Bose–Hubbard model on the kagome lattice at filling 1/3

Each site of the infinite kagome lattice (corner-sharing triangles) holds any number of bosons, n = b†b. A site has 4 neighbours.
H = −Σ_⟨ij⟩ K_ij + Σ u_i, with K_ij = b_i†b_j + h.c. and u = 8n(n − 1).
Bound e, the lowest energy per site at mean density ⟨n⟩ = 1/3.

Bounds and percentage ranges are rounded outwards (lower ends down, upper ends up). Gaps and other percentages come from the printed numbers.

Anderson's bound writes H as a sum of overlapping cluster Hamiltonians h, each at least its lowest level. A chemical potential handles the density: replacing u by v = u + 4n shifts e by 4/3. Each h conserves N = Σ n, so small N can be diagonalized (levels at or near the minimum are rounded down, to certified floors). For the tail of large N, h is bounded by a sum of one-site floors, since ±K_ij ≤ n_i + n_j.
A bond has h = −K₁₂ + ¼(v₁ + v₂). On |1, 1⟩, |2, 0⟩ (symmetrized) it is [2, −2; −2, 6]. For N = 0…2 the lowest levels are 0, −0.0001, 1.172. For whole n the floor is 2n² − 2n ≥ 0 on each end, so h ≥ 0 for all N. So e ≥ −4/3 + 2 × (−0.0001) ≥ −1.334.

For the star of bonds around a site, let h be 0.52u + 1.37n at the centre, plus the mean of 0.48u + 1.28n − 2K over its 4 neighbours. For N = 0…5 the lowest levels are 0, −0.2845, −0.2846, −0.084, 0.336, 1.258. For whole n the floor is 4.16n² − 4.79n ≥ 1.7n − 2.33 on the centre and 0.96n² − 1.14n ≥ 1.7n − 1.88 on each of 4 tips, so h ≥ 1.7N − 9.85, which is at least 0.35 from N = 6 on. The stars add up to H with u replaced by u + 2.65n, so e ≥ −53/60 − 0.2846 ≥ −1.168.

Trial states bound e from above. The best Gutzwiller product of one-site states that was found has probabilities P(0), P(1), … ≈ 0.673, 0.321, 0.006, <0.001, … with |⟨b⟩| = 0.53. From its unrounded amplitudes, on-site energy 0.103 and hopping −1.119 give e ≤ −1.016. Products of clusters of 2 sites, holding 1/4 of the bonds, give −1.025. Those of 3 sites, holding 1/2 of the bonds, give −1.040.

In the table, a cluster's bonds first have equal weights within a class, each with its share of its ends. Then each u, n and bond gets its own weight. The chemical potential is optimized for every entry. Sectors up to the listed N are certified one by one, on symmetric states, which hold the lowest level by Perron–Frobenius. A double star is a bond and every bond that touches it. A star's rim is the bonds among its tips. 'With all neighbours' adds every adjacent site, and all bonds among them. Gaps from the reweighted bounds to −1.040 are relative to T = 1.13, the size of the hopping energy in the cluster product.
clusters | sites | N ≤ | states in the largest sector | e ≥ (equal) | e ≥ (reweighted) | gap | seconds
bonds | 2 | 24 | 13 | −1.334 | −1.334 | 26% | 0.05
triangles | 3 | 4 | 4 | −1.334 | −1.334 | 26% | 0.02
stars | 5 | 6 | 27 | −1.169 | −1.168 | 11% | 0.05
stars with their rims | 5 | 6 | 43 | −1.184 | −1.168 | 11% | 0.07
double stars | 7 | 8 | 606 | −1.148 | −1.140 | 8.8% | 0.3
bonds with all neighbours | 7 | 8 | 606 | −1.161 | −1.140 | 8.8% | 0.3
triangles with all neighbours | 9 | 10 | 1998 | −1.161 | −1.127 | 7.7% | 0.4

Once averaged over the lattice's symmetries, a state has the same ⟨n⟩, ⟨u⟩ and ⟨K⟩ throughout each class, and reweighting exploits that. The optimum of the equally weighted triangles with all neighbours has these uncertified averages:
part | averages | its best share of the class's u or K
α: 3 sites of degree 4 | ⟨n⟩ = 0.33, ⟨u⟩ = 0.061 | 0.76
β: 6 sites of degree 2 | ⟨n⟩ = 0.34, ⟨u⟩ = 0.032 | 0.24
3 bonds α–α | ⟨K⟩ = 0.52 | 0.48
6 bonds α–β | ⟨K⟩ = 0.62 | 0.52
3 bonds β–β | ⟨K⟩ = 0.66 | <0.01
After reweighting, ⟨u⟩ = 0.067 on sites and ⟨K⟩ = 0.60 to 0.61 on bonds. Leaving the weights of n, of u or of the bonds unoptimized gives −1.144, −1.138 or −1.159. With all weights free, also making equivalent sites agree on every P(n) up to n = 4 adds nothing visible. At the reweighted optimum (−1.127) the 9-site cluster has N = 3, and P(n) ≈ 0.671, 0.325, 0.004, <0.001, … on a site of degree 4, against 0.672, 0.322, 0.006, <0.001, … in the cluster product. Thus −1.127 ≤ e ≤ −1.040, and the Gutzwiller bound is too high by 2.1% to 9.9% of T.

With the hopping scaled by s, using reweighted triangles with all neighbours:
s | e ≥ | Gutzwiller e ≤ | its largest |⟨b⟩|
1/4 | −0.266 | −0.231 | 0.49
1/2 | −0.544 | −0.479 | 0.51
3/4 | −0.832 | −0.741 | 0.52
5/4 | −1.428 | −1.300 | 0.54
3/2 | −1.734 | −1.592 | 0.54
2 | −2.357 | −2.194 | 0.55
As e is concave in s, the true hopping energy at s = 1 is at least (−2.357 + 1.04)/1 = −1.317 and at most (−1.04 + 0.266)/0.75 = −1.032.